Two-electron density-matrix bounds for FPS with P–S at 3.2 Å, (6e, 6o)

The model geometry is Cs, with these bond lengths in Å: P–F 1.62; P–S 1.90. Angle: S–P–F 109°. From there P–S is set to 3.2 Å, the pieces moving rigidly. H is the Coulomb Hamiltonian of 6 electrons in the 6 natural orbitals of a ¹A′ CASSCF/def2-SVP solution, with 17 inner orbitals (14 a′, 3 a″) kept full. This finite model is defined by its integrals in double precision, and its lower bounds say nothing about the continuum.

Orbitals (Cs labels; main atomic weights):
1 (a′): σ(P–F); F 2p 74%, P 3p 20%
2 (a′): σ(P–S); S 3p 54%, P 3p 44%
3 (a″): π(P–S); S 3p 51%, P 3p 47%
4 (a″): π*(P–S); P 3p 49%, S 3p 49%
5 (a′): σ*(P–S); P 3p 52%, S 3p 45%
6 (a′): σ*(P–F); P 3p 50%, F 2p 14%, non-valence 26%

The determinant Φ with occupations |222000⟩ lies at −837.1314 hartree. E is H's lowest singlet eigenvalue, in millihartree (mEh) from there, and −E will be called the correlation energy. How closely does each positivity condition bound E, and what does it forbid?

Energy bounds are rounded outwards (lower ones down, upper ones up). The gaps and percentages that follow come from the printed numbers, and are rounded down where marked ≥.

⟨H⟩ is linear in the one- and two-electron density matrices (the moments), so its minimum under conditions that every state obeys is a lower bound, here certified in interval arithmetic. The minimizing moments are called the optimum. With annihilators a, occupations n = a†a and their total N, ⟨B†B⟩ ≥ 0 for any linear combination B of monomials aa (D), a†a† (Q) or a†a (G). For aaa (T1) or a†aa (T2), the three-electron terms cancel in ⟨B†B + BB†⟩ ≥ 0. The moments are spin-invariant, and obey the sum rules ⟨X(N − 6)⟩ = ⟨XS_z⟩ = 0 for X = 1 or a†a. So the 6 electrons form 6 singlet and 9 triplet pairs, as do the 6 holes. The 204 distinct moments fill blocks of these sizes.
operators | A′ | A″
D, Q, spin 0 | 13 | 8
D, Q, spin 1 | 7 | 8
G, spin 0 | 20 | 16
G, spin 1 | 20 | 16
T1, spin 1/2 | 36 | 34
T1, spin 3/2 | 8 | 12
T2, spin 1/2 | 112 | 104
T2, spin 3/2 | 44 | 46

H couples Φ by V = 149 mEh to a function with occupations |220200⟩ that lies Δ = 51 above it, so those two alone reach about Δ/2 − √(V² + Δ²/4) = −126. Full CI (95 ¹A′ functions) gives a state Ψ with the leading weights |222000⟩ 0.424, |220200⟩ 0.266, |211110⟩ 0.131, |202020⟩ 0.092, |200220⟩ 0.076, |022002⟩ 0.0040 and occupations 1.981, 1.527, 1.175, 0.825, 0.473, 0.019. With such a weight, Φ may lie well above the Hartree–Fock determinant, which would make relative gaps look smaller. Ψ proves E ≤ −226.710 and is numerically exact, so a lower bound's gap to that is its own slack. Among cheaper upper bounds, CISD (31 functions) gives −183, CISDT (64 functions) gives −184 and CISDTQ (89 functions) gives −224.90.

In the ladder, Pauli caps each spin orbital at one electron. An eigenvalue is the least value of a condition's mean square over B with coefficients of norm 1, and the last column has those below −10⁻⁵ of the next two conditions, at each optimum.
conditions | E ≥ | gap | gap over −E | seconds | eigenvalues
D | −2943 | 2716.29 | 1198% | 0.04 | Q −2.0, G −6.0
D+Pauli | −1945 | 1718.29 | 758% | 0.04 | Q −1.0, G −4.0
DQ | −658 | 431.29 | 190% | 0.06 | G −1.1, T1 −0.50
DG | −232.08 | 5.37 | 2.4% | 0.08 | Q −0.055, T1 −0.056
DQG | −231.01 | 4.30 | 1.9% | 0.1 | T1 −0.043, T2 −0.072
DQG+T1 | −227.677 | 0.967 | 0.43% | 0.2 | T2 −0.0076
DQG+T2 | −227.132 | 0.422 | 0.19% | 0.7 | T1 −0.00003
DQG+T1+T2 | −227.130 | 0.420 | 0.19% | 1.0 | –

D alone lets orbital 1 [σ(P–F)] hold 2.92 electrons, and Pauli closes 37% of the D gap.

The D+Pauli optimum violates Q, for example on orbital 1 [σ(P–F)]. For B = a†₁↑a†₁↓, B†B = (1−n₁↑)(1−n₁↓) = 1 − n₁↑ − n₁↓ + n₁↑n₁↓ has the mean 0.009 in Ψ, but −0.941 in that optimum. In all, Q closes 75% of the D+Pauli gap. Imposing this inequality alone gives E ≥ −1281, or 52% of the gain from Q.

The DQ optimum violates G, for example on orbitals 2 [σ(P–S)], 3 [π(P–S)], 4 [π*(P–S)] and 5 [σ*(P–S)]. Take B₁ = a†₅↓a₄↓ and B₂ = a†₂↑a₃↑.
rounded mean of | Ψ | DQ
B₁†B₁ = n₄↓(1−n₅↓) = n₄↓ − n₄↓n₅↓ | 0.328 | 0.029
B₂†B₂ = (1−n₂↑)n₃↑ = n₃↑ − n₂↑n₃↑ | 0.152 | 0.019
B₁†B₂ = a†₄↓a₅↓a†₂↑a₃↑ = a†₂↑a†₄↓a₅↓a₃↑ | 0.172 | 0.508
In the last column the cross term's size exceeds the Cauchy–Schwarz limit √(0.029×0.019) = 0.023. For B = B₁ − B₂, ⟨B†B⟩ = 0.029 + 0.019 − 2×0.508 = −0.968, against 0.136 in Ψ. In all, G closes 99.0% of the DQ gap. Imposing this 2×2 block alone gives E ≥ −656, or 0.5% of the gain from G. All of G on these 4 orbitals gives E ≥ −377.1, or 66% of that gain.

The DG optimum violates Q, for example on orbitals 1 [σ(P–F)], 3 [π(P–S)] and 4 [π*(P–S)]. Take B₁ = a†₁↑a†₁↓ and B₂ = a†₃↑a†₄↓.
rounded mean of | Ψ | DG
B₁†B₁ = (1−n₁↑)(1−n₁↓) = 1 − n₁↑ − n₁↓ + n₁↑n₁↓ | 0.009 | 0.010
B₂†B₂ = (1−n₃↑)(1−n₄↓) = 1 − n₃↑ − n₄↓ + n₃↑n₄↓ | 0.023 | 0.007
B₁†B₂ = a₁↓a₁↑a†₃↑a†₄↓ = a†₃↑a†₄↓a₁↓a₁↑ | 0.000 | −0.032
In the last column the cross term's size exceeds the Cauchy–Schwarz limit √(0.010×0.007) = 0.008. For B = B₁ + B₂, ⟨B†B⟩ = 0.010 + 0.007 − 2×0.032 = −0.047, against 0.032 in Ψ. In all, Q closes 20% of the DG gap. Imposing this 2×2 block alone gives E ≥ −232.03, or 4.7% of the gain from Q. All of Q on these 3 orbitals gives E ≥ −231.94, or 13% of that gain.

The DQG optimum violates T1, for example on orbitals 2 [σ(P–S)], 3 [π(P–S)], 4 [π*(P–S)] and 5 [σ*(P–S)]. Take B₁ = a₅↑a₃↓a₃↑ and B₂ = a₄↑a₃↑a₂↓ (braces are anticommutators).
rounded mean of | Ψ | DQG
{B₁†, B₁} = n₃↑n₃↓n₅↑ + (1−n₃↑)(1−n₃↓)(1−n₅↑) = 1 − n₃↑ − n₃↓ − n₅↑ + n₃↑n₃↓ + n₃↑n₅↑ + n₃↓n₅↑ | 0.362 | 0.425
{B₂†, B₂} = n₂↓n₃↑n₄↑ + (1−n₂↓)(1−n₃↑)(1−n₄↑) | 0.087 | 0.016
{B₁†, B₂} = −[n₃↑ + (1−n₃↑)]a†₃↓a†₅↑a₄↑a₂↓ = −a†₃↓a†₅↑a₄↑a₂↓ | −0.172 | −0.138
In the last column the cross term's size exceeds the Cauchy–Schwarz limit √(0.425×0.016) = 0.082. For B = B₁ + 3B₂, ⟨B†B + BB†⟩ = 0.425 + 9×0.016 − 6×0.138 = −0.259, against 0.113 in Ψ. In all, T1 closes 78% of the DQG gap. Imposing this 2×2 block alone gives E ≥ −230.46, or 17% of the gain from T1. All of T1 on these 4 orbitals gives E ≥ −228.182, or 85% of that gain.

The DQG optimum violates T2, for example on orbitals 2 [σ(P–S)], 3 [π(P–S)], 4 [π*(P–S)] and 5 [σ*(P–S)]. Take B₁ = a†₂↓a₃↓a₃↑ and B₂ = a†₅↑a₄↑a₃↑.
rounded mean of | Ψ | DQG
{B₁†, B₁} = (1−n₂↓)n₃↑n₃↓ + n₂↓(1−n₃↑)(1−n₃↓) = n₂↓ − n₂↓n₃↑ − n₂↓n₃↓ + n₃↑n₃↓ | 0.362 | 0.426
{B₂†, B₂} = n₃↑n₄↑(1−n₅↑) + (1−n₃↑)(1−n₄↑)n₅↑ | 0.088 | 0.016
{B₁†, B₂} = [n₃↑ + (1−n₃↑)]a†₃↓a†₅↑a₄↑a₂↓ = a†₃↓a†₅↑a₄↑a₂↓ | 0.172 | 0.138
In the last column the cross term's size exceeds the Cauchy–Schwarz limit √(0.426×0.016) = 0.083. For B = B₁ − 3B₂, ⟨B†B + BB†⟩ = 0.426 + 9×0.016 − 6×0.138 = −0.258, against 0.122 in Ψ. In all, T2 closes 90% of the DQG gap. Imposing this 2×2 block alone gives E ≥ −230.41, or 15% of the gain from T2. All of T2 on these 4 orbitals gives E ≥ −227.820, or 82% of that gain.

The DQG+T1 optimum violates T2, for example on orbitals 1 [σ(P–F)], 3 [π(P–S)], 4 [π*(P–S)] and 6 [σ*(P–F)]. Take B₁ = a†₁↓a₆↓a₆↑, B₂ = a†₄↑a₃↑a₁↑, B₃ = a†₃↓a₄↓a₁↑ and B₄ = n₆↓a₁↑, with {B₁†, B₂} = {B₁†, B₃} = 0.
rounded mean of | Ψ | DQG+T1
{B₁†, B₁} = (1−n₁↓)n₆↑n₆↓ + n₁↓(1−n₆↑)(1−n₆↓) = n₁↓ − n₁↓n₆↑ − n₁↓n₆↓ + n₆↑n₆↓ | 0.99969 | 0.99967
{B₂†, B₂} = n₁↑n₃↑(1−n₄↑) + (1−n₁↑)(1−n₃↑)n₄↑ | 0.54213 | 0.56349
{B₃†, B₃} = n₁↑(1−n₃↓)n₄↓ + (1−n₁↑)n₃↓(1−n₄↓) | 0.37029 | 0.35708
{B₄†, B₄} = n₁↑n₆↓ + (1−n₁↑)n₆↓ | 0.00937 | 0.00946
{B₁†, B₄} = a†₆↓a₆↓a₁↑a†₆↑a†₆↓a₁↓ = −a†₆↑a†₆↓a₁↓a₁↑ | 0.09552 | 0.09590
{B₂†, B₃} = [n₁↑ + (1−n₁↑)]a†₃↑a†₃↓a₄↓a₄↑ = a†₃↑a†₃↓a₄↓a₄↑ | −0.42390 | −0.41982
{B₂†, B₄} = [n₁↑n₆↓ + (1−n₁↑)n₆↓]a†₃↑a₄↑ = n₆↓a†₃↑a₄↑ | 0.00000 | −0.00214
{B₃†, B₄} = [n₁↑n₆↓ + (1−n₁↑)n₆↓]a†₄↓a₃↓ = n₆↓a†₄↓a₃↓ | 0.00000 | −0.00214
For B = 4B₁ − 3B₂ − 4B₃ − 42B₄, the last column gives ⟨B†B + BB†⟩ = 16×0.99967 + 9×0.56349 + 16×0.35708 + 1764×0.00946 − 336×0.09590 − 24×0.41982 − 252×0.00214 − 336×0.00214 = −0.08955, against 1.05921 in Ψ. In all, T2 closes 57% of the DQG+T1 gap. Imposing this 4×4 block alone gains next to nothing. All of T2 on these 4 orbitals gives E ≥ −227.661, or 2.9% of the gain from T2.

The optima's moments, here and above, are uncertified. In this selection, n with no arrow counts both spins, and S is an orbital's spin.
rounded mean of | Ψ | DQG+T1+T2 | DQG+T1 | DQG | DQ
n₁ | 1.981 | 1.981 | 1.981 | 1.981 | 1.968
n₂ | 1.527 | 1.526 | 1.533 | 1.555 | 1.085
n₃ | 1.175 | 1.203 | 1.221 | 1.179 | 1.065
n₄ | 0.825 | 0.797 | 0.780 | 0.821 | 0.935
n₅ | 0.473 | 0.474 | 0.467 | 0.445 | 0.915
n₆ | 0.019 | 0.019 | 0.019 | 0.019 | 0.032
a†₄↑a†₄↓a₃↓a₃↑ | −0.424 | −0.419 | −0.420 | −0.476 | −0.152
a†₅↑a†₅↓a₂↓a₂↑ | −0.343 | −0.341 | −0.343 | −0.398 | −0.149
a†₆↑a†₆↓a₁↓a₁↑ | −0.096 | −0.096 | −0.096 | −0.096 | −0.165
S₂·S₃ | −0.078 | −0.085 | −0.085 | −0.021 | 0.235
S₂·S₄ | −0.052 | −0.046 | −0.033 | −0.006 | −0.760

So −227.130 ≤ E ≤ −226.710. CISD provably holds at least 183/231.01 ≥ 79.2% of the correlation energy by DQG, and 183/227.130 ≥ 80.5% by DQG+T1+T2.